Thermal magnetization of the spin-½ XY antiferromagnet in a field on the orthogonal-dimer chain at T = 4

The infinite orthogonal-dimer chain has sites A, B, C and D in each cell (x). With a bare letter meaning cell 0, the bonds of type 1 are the translates of A–B, A–C, B–D and C–D; those of type 2 are the translates of A–D(−1) and B–C. Each site has Pauli matrices X, Y, Z, and H is the sum of XᵢXⱼ + YᵢYⱼ over bonds of type 1, (1/2) XᵢXⱼ + (1/2) YᵢYⱼ over bonds of type 2 and −2 Zᵢ over sites. Bound ⟨Z₁⟩, where spin 1 is on A, in any equilibrium state at temperature T = 4 that has all of H's symmetries.

Bounds are rounded outwards (lower ones down, upper ones up), unless marked "about". Gaps come from the printed numbers.

In equilibrium no local operator a can lower the free energy, which gives the energy–entropy balance ⟨a†[H,a]⟩/T ≥ ⟨a†a⟩ ln(⟨a†a⟩/⟨aa†⟩). The right side is convex, and so at least its tangent (1 + t)⟨a†a⟩ − c⟨aa†⟩ whenever c ≥ eᵗ.

Number the nearby sites 2 = B, 3 = C, 4 = D(−1), 5 = D. Then [H, X₁] = −2iZ₁Y₂ − 2iZ₁Y₃ − iZ₁Y₄ − 4iY₁ and [H, Z₁] = −2iY₁X₂ + 2iX₁Y₂ − 2iY₁X₃ + 2iX₁Y₃ − iY₁X₄ + iX₁Y₄, and so on. Symmetry, with complex conjugation, reduces the averages needed below to m₁ = ⟨Z₁⟩, m₂ = ⟨X₁X₂⟩, m₃ = ⟨X₁X₄⟩, m₄ = ⟨Z₁Z₂⟩, m₅ = ⟨X₂X₃⟩, m₆ = ⟨X₁X₅⟩ and m₇ = ⟨X₂X₄⟩. Each inequality is scaled to whole numbers.

For a lower bound:
a = X₁ + iY₁ has ⟨a†a⟩ = 2 − 2m₁, ⟨aa†⟩ = 2 + 2m₁ and ⟨a†[H,a]⟩ = −8 + 8m₁ − 8m₂ − 2m₃, and with t = −1/8, c = 23/26 gives −103 + 287m₁ − 104m₂ − 26m₃ ≥ 0.
a = Z₂ − iX₁Y₂ + iY₁X₂ − Z₁ has ⟨a†a⟩ = 4 − 8m₂ − 4m₄, ⟨aa†⟩ = 4 + 8m₂ − 4m₄ and ⟨a†[H,a]⟩ = 16 − 44m₂ − 4m₃ − 16m₄ + 4m₅ + 8m₆ + 4m₇, and with t = 3/2, c = 9/2 gives 12 + 45m₂ − m₃ − 12m₄ + m₅ + 2m₆ + m₇ ≥ 0.
Added with weights 3, 7, these make −225 + 861m₁ + 3m₂ − 85m₃ − 84m₄ + 7m₅ + 14m₆ + 7m₇ ≥ 0. As no m exceeds 1 in size, m₁ ≥ 25/861, about 0.029.

For an upper bound:
a = X₁ − iY₁ has ⟨a†a⟩ = 2 + 2m₁, ⟨aa†⟩ = 2 − 2m₁ and ⟨a†[H,a]⟩ = 8 + 8m₁ − 8m₂ − 2m₃, and with t = 3/2, c = 9/2 gives 12 − 24m₁ − 4m₂ − m₃ ≥ 0.
a = Z₂ − iX₁Y₂ + iY₁X₂ − Z₁ has ⟨a†a⟩ = 4 − 8m₂ − 4m₄, ⟨aa†⟩ = 4 + 8m₂ − 4m₄ and ⟨a†[H,a]⟩ = 16 − 44m₂ − 4m₃ − 16m₄ + 4m₅ + 8m₆ + 4m₇, and with t = 3/2, c = 9/2 gives 12 + 45m₂ − m₃ − 12m₄ + m₅ + 2m₆ + m₇ ≥ 0.
Added with weights 11, 1, these make 144 − 264m₁ + m₂ − 12m₃ − 12m₄ + m₅ + 2m₆ + m₇ ≥ 0. As no m exceeds 1 in size, m₁ ≤ 173/264, about 0.655.

Imposing this for every a on k connected sites, at 12 equally spaced t up to ±1.375, with stationarity and positive density matrices on k + 1 sites, is a semidefinite program. Gaps are relative to a 14-site cluster's uncertified 0.42.
k | shapes of k sites | unknown averages | m₁ ≥ | m₁ ≤ | gap | time
1 | 2 | 8 | −0.073 | 0.616 | 164% | 0.1 s
2 | 3 | 22 | 0.291 | 0.515 | 53% | 0.3 s
3 | 3 | 91 | 0.351 | 0.478 | 30% | 3 s

At k = 3, the range is [−1.000, 1.000] without the balance inequalities, [0.351, 0.701] with only the negative t, [0.272, 0.478] with only the positive t, and [0.345, 0.486] with four t up to ±1.125. Leaving out stationarity gives [0.337, 0.494]. At other temperatures, with the t spaced to suit, it is [0.117, 0.130] at T = 16, [0.215, 0.260] at T = 8, [0.465, 0.701] at T = 2 and [0.504, 0.838] at T = 1.